Three lower bounds compared for a sech-type well in two-dimensional hyperbolic space

(a) A particle in two-dimensional hyperbolic space of curvature −1 has H = −∇² + V with V = −8 sech²r + 2 sech⁶r (ħ²/2m = 1), where r is the distance from a fixed point. E₀ is its lowest energy. Bound E₀ by a solvable potential, by a factorization and by Temple's inequality.
(b) As in (a), with V = −8 sech²r + 6 sech⁶r.

Bounds are rounded outwards (lower ones down, upper ones up). Gaps, percentages and ratios of misses come from the rounded numbers as printed.

(a) The ground state has no node, so work among radial states. Here ∇²ψ = ψ″ + ψ′ coth r, with weight sinh r. Put y = sech²r ∈ (0, 1], so that y′ = −2y tanh r, tanh²r = 1 − y and V = 2y³ − 8y.

The Pöschl–Teller potential V₀ = −6y has levels eₙ = 1/4 − (3/2 − 2n)² for n < 3/4, and a continuum from 1/4. Since
  V − V₀ + 7/9 = 7/9 − 2y + 2y³ = 2y(y − 3/5)² + (12/5)(y − 17/30)² + 8/1125 ≥ 0
min–max gives E₀ ≥ −2 − 7/9 = −25/9.

For real W(r), integrating ‖ψ′ + Wψ‖² by parts gives H = A†A + U, with A = d/dr + W and U = V + div W − W², where div W = W′ + W coth r. As A†A ≥ 0, E₀ ≥ inf U, and a number lies under U if the difference can be written with no negative term. With W = (a + by²) tanh r, U = a − a² + (a² + a − 8)y − (2ab + 3b)y² + (2ab + 5b + 2)y³ − b²y⁴ + b²y⁵, and inf U is largest near a = 2.09 and b = −0.369. For W = (52/25 − 9y²/25) tanh r,
  div W = 52/25 + 52y/25 + 27y²/25 − 9y³/5 and W² = 2704/625 − 2704y/625 − 936y²/625 + 936y³/625 + 81y⁴/625 − 81y⁵/625
  U = −1404/625 − 996y/625 + 1611y²/625 − 811y³/625 − 81y⁴/625 + 81y⁵/625
  U + 77/30 = (y − 1/2)²[(1 − y)[(1 − y)(162/625 + 81y/625) + 2353/2500] + 319/20000] + (1/32)(y − 179/250)² + 119/750000 ≥ 0
so E₀ ≥ −77/30 > −2.5667.

Let E₁ be the bottom of the rest of the spectrum in this sector. The Pöschl–Teller potential V₀ = −35y/4 has levels eₙ = 1/4 − (2 − 2n)² for n < 1, and a continuum from 1/4. Since
  V − V₀ = 3y/4 + 2y³ ≥ 0
min–max gives E₁ ≥ 1/4. If E₁ ≥ ρ, then (H − E₀)(H − ρ) ≥ 0, so a state of mean energy η < ρ and variance σ² gives Temple's bounds η − σ²/(ρ − η) ≤ E₀ ≤ η.

For ψ = φ = sech²r, (H + 2)ψ = (2y³ − 2y)φ. Averaging over the normalized φ², ⟨yⁿ⁺¹⟩/⟨yⁿ⟩ = (2n + 3)/(2n + 5), so ⟨y⟩ = 3/5, ⟨y²⟩ = 3/7, ⟨y³⟩ = 1/3, ⟨y⁴⟩ = 3/11 and ⟨y⁶⟩ = 1/5. Then
  (ψ, (H + 2)ψ) = ⟨−2y + 2y³⟩ = −6/5 + 2/3 = −8/15
  ‖(H + 2)ψ‖² = ⟨4y² − 8y⁴ + 4y⁶⟩ = 12/7 − 24/11 + 4/5 = 128/385
so η = −2 − 8/15 = −38/15 and σ² = 128/385 − (8/15)² = 832/17325. Thus E₀ ≥ −38/15 − (832/17325)/(1/4 + 38/15) > −2.5506.

So −2.5506 ≤ E₀ ≤ −2.5333, a gap of 0.62% of the binding energy (2.79 below the continuum at 1/4). Numerically (uncertified) E₀ ≈ −2.53743. On the same scale the lower bounds −2.7778, −2.5667 and −2.5506 miss it by 8.6%, 1.0% and 0.47%, and the upper by 0.15%. Here Temple's inequality comes 0.02927/0.01317 ≈ 2.2 times closer than the factorization.

(b) Put y = sech²r ∈ (0, 1], so that y′ = −2y tanh r, tanh²r = 1 − y and V = 6y³ − 8y.

The Pöschl–Teller potential V₀ = −15y/4 has levels eₙ = 1/4 − (1 − 2n)² for n < 1/2, and a continuum from 1/4. Since
  V − V₀ + 7/5 = 7/5 − 17y/4 + 6y³ = 6y(y − 1/2)² + 6(y − 23/48)² + 43/1920 ≥ 0
min–max gives E₀ ≥ −3/4 − 7/5 = −43/20.

With W = (a + by²) tanh r, U = a − a² + (a² + a − 8)y − (2ab + 3b)y² + (2ab + 5b + 6)y³ − b²y⁴ + b²y⁵, and inf U is largest near a = 1.59 and b = −1.34. For W = (19/12 − 4y²/3) tanh r,
  div W = 19/12 + 19y/12 + 4y² − 20y³/3 and W² = 361/144 − 361y/144 − 38y²/9 + 38y³/9 + 16y⁴/9 − 16y⁵/9
  U = −133/144 − 563y/144 + 74y²/9 − 44y³/9 − 16y⁴/9 + 16y⁵/9
  U + 61/40 = (y − 3/8)²[(1 − y)[(1 − y)(28/9 + 16y/9) + 37/36] + 1/24] + (311/23040 − 11y/2304) ≥ 0
so E₀ ≥ −61/40 = −1.525.

The Pöschl–Teller potential V₀ = −35y/4 has levels eₙ = 1/4 − (2 − 2n)² for n < 1, and a continuum from 1/4. Since
  V − V₀ = 3y/4 + 6y³ ≥ 0
min–max gives E₁ ≥ 1/4.

For ψ = φ = (sech r)^(3/2), (H + 3/4)ψ = (6y³ − 17y/4)φ. Averaging over the normalized φ², ⟨yⁿ⁺¹⟩/⟨yⁿ⟩ = (n + 1)/(n + 2), so ⟨y⟩ = 1/2, ⟨y²⟩ = 1/3, ⟨y³⟩ = 1/4, ⟨y⁴⟩ = 1/5 and ⟨y⁶⟩ = 1/7. Then
  (ψ, (H + 3/4)ψ) = ⟨−17y/4 + 6y³⟩ = −17/8 + 3/2 = −5/8
  ‖(H + 3/4)ψ‖² = ⟨289y²/16 − 51y⁴ + 36y⁶⟩ = 289/48 − 51/5 + 36/7 = 1619/1680
so η = −3/4 − 5/8 = −11/8 and σ² = 1619/1680 − (5/8)² = 3851/6720. Thus E₀ ≥ −11/8 − (3851/6720)/(1/4 + 11/8) = −9433/5460 > −1.728.

So −1.525 ≤ E₀ ≤ −1.375, a gap of 9.0% of the binding energy (1.67 below the continuum at 1/4). Numerically (uncertified) E₀ ≈ −1.4244. On the same scale the lower bounds −2.150, −1.525 and −1.728 miss it by 43%, 6.0% and 18%, and the upper by 3.0%. Here the factorization comes 0.3036/0.1006 ≈ 3.0 times closer than Temple's inequality.